An infinite trigonal-prismatic (1H) layer of HgCl₂, with a cell of 7.3 bohr and model ions

The sheet has two axes of 7.3 bohr at 120°, and each cell holds Hg at (0, 0, 0) and Cl at (1/3, 2/3, 3.1), (1/3, 2/3, −3.1), given as two fractions of those axes and a height z in bohr. The atoms are clamped model ions, with Z = 2, r_c = 1 for Hg, and Z = 7, r_c = 0.74 for Cl. They repel as point charges, and attract an electron by −Z[erf(2r/r_c + 2) + erf(2r/r_c − 2)]/2r. Electrons, N = 16 per cell, move in all of three-dimensional space with kinetic energy p²/2 and repulsion 1/r (atomic units). Bound the ground-state energy per cell, e, in the limit of large periodic supercells.

Bounds are rounded outwards (lower ones down, upper ones up). Gaps and percentages come from the printed numbers.

From below. Replace the repulsion by erf(r/s)/r with s = 1.4, which is smaller and has a positive Fourier transform. Its energy then lies above its tangent at any reference charge (Onsager). Neutralize each ion by Gaussian clouds ∝ exp(−r²/w²), with the charges Hg 2 (w = 3.1); Cl 7 (w = 1.5). The electrons become independent, and a cloud of charge q adds q erf(r/√(w² + s²))/r to its ion's potential, which makes it short-ranged:

r | 0.4 | 0.8 | 2 | 3 | 4
Hg | 0.44 | −0.063 | −0.40 | −0.14 | −0.048
Cl | 2.1 | −1.5 | −0.59 | −0.090 | −0.010

The constants per cell are −N/(s√π) = −6.448 for the electrons' self-energy, −22.244 for the clouds', and 0.800 from the leftover repulsions Σqq′ erfc(d/√(w² + w′² + s²))/d between sites at distance d. They come from these pairs, at unrounded d:

pair | d | number per cell | energy
Hg–Cl | 5.232 | 6 | 0.747
Cl–Cl | 6.200 | 1 | 0.004
Hg–Hg | 7.300 | 3 | 0.041
Cl–Cl | 7.300 | 6 | 0.002
Hg–Cl | 8.981 | 6 | 0.006
others | – | – | 0.0003

Neumann walls can only lower the levels, so cut space at a centred slab of thickness 15. Outside it the potential exceeds −0.0044, so nothing there lies below the Fermi level, −0.199. Each screened ion's potential is negative from the walls on, so adding its mirror images lowers the potential inside and makes it periodic. Those bands are certified with 3296 cosine and plane waves, where a Schur complement for the others costs 0.0088, and on 64 k-points, where concavity in k costs 0.041. With both allowances they sum to at least −6.134, and the occupied ones, with all but the farthest waves' part of that complement, are:

band | parity | near k = 0 | sampled range | electrons | energy
1 | even in z | −0.814 | −0.814 to −0.808 | 2 | −1.619
2 | odd in z | −0.806 | −0.806 to −0.800 | 2 | −1.604
3 | even in z | −0.300 | −0.300 to −0.285 | 2 | −0.582
4 | even in z | −0.211 | −0.265 to −0.211 | 2 | −0.511
5 | odd in z | −0.213 | −0.258 to −0.211 | 2 | −0.483
6 | even in z | −0.211 | −0.253 to −0.211 | 2 | −0.460
7 | odd in z | −0.199 | −0.231 to −0.199 | 2 | −0.429
8 | odd in z | −0.199 | −0.205 to −0.199 | 2 | −0.404
The energies total −6.092. Concavity, the farthest waves and rounding take off another 0.042.

From above. Take Bloch orbitals that vanish on the walls (3145 waves, periodic parts frozen around each of 16 k-points). Confining the electric field to the slab can only raise its energy (Thomson), which bounds the electrostatics by an Ewald sum over mirror images, whose cores only repel. The freezing damps exchange at separation r by no more than a factor 1 − (r/13)², and what lies beyond is negative and dropped.

trial state | kinetic | ions and Hartree ≤ | exchange ≤ | e ≤ | time
unpolarized | 9.758 | −33.273 | −5.217 | −28.73 | 16 s

The lower bound depends on the clouds as follows, each with its own s. The sums list the three constants in the order above, and gaps are relative to the trial state's exchange energy.

clouds | s | constants + bands | e ≥ | gap to −28.73, over 5.217 | time
points (w = 0) | 2.1 | −4.299 − 27.403 + 0.007 − 5.945 | −37.64 | 171% | 13 s
Hg 2 (w = 3.1); Cl 7 (w = 1.5) | 1.4 | −6.448 − 22.244 + 0.800 − 6.134 | −34.03 | 102% | 12 s
Hg 1 (w = 3.1) + 1 (w = 3.2); Cl 7 (w = 1.5) | 1.4 | −6.448 − 22.237 + 0.846 − 6.186 | −34.03 | 102% | 11 s

At fixed clouds, s trades two losses, measured here in the best trial state: the dropped repulsion erfc(r/s)/r, mirror images included, and the energy of the density's fluctuations about its mean.

s | dropped repulsion | fluctuations | constants + bands | e ≥
0.63 | 0.491 | 9.53 | −14.329 − 25.495 + 0.591 − 1.449 | −40.69
0.98 | 1.18 | 4.86 | −9.211 − 24.164 + 0.664 − 2.603 | −35.32
1.4 | 2.36 | 2.63 | −6.448 − 22.244 + 0.800 − 6.134 | −34.03
1.8 | 3.71 | 1.65 | −5.015 − 20.350 + 0.994 − 10.473 | −34.85
2.1 | 4.81 | 1.22 | −4.299 − 18.987 + 1.189 − 13.868 | −35.97

The walls can also be moved in. The spreads are the electrons' uncertified rms z.

slab | potential outside ≥ | e ≥ (Neumann) | spread | e ≤ (Dirichlet) | spread
11 | −0.30 | −34.88 | some at the floor | −28.13 | 3.02
13 | −0.042 | −34.08 | 3.21 | −28.65 | 3.13
15 | −0.0044 | −34.03 | 3.18 | −28.73 | 3.16

So −34.03 ≤ e ≤ −28.73, a gap of 0.331 per electron. Per cell it is 102% of the trial exchange energy and 18% of the upper bound's size. Narrowing the slab to 11 costs 0.85 below and 0.60 above, and there the proved floor outside, which is not sharp, limits the Fermi level. At s = 1.4 the two losses make up 44.5% and 49.6% of the gap, and the band sum's allowances 0.9%, which leaves 5.0% for the rest.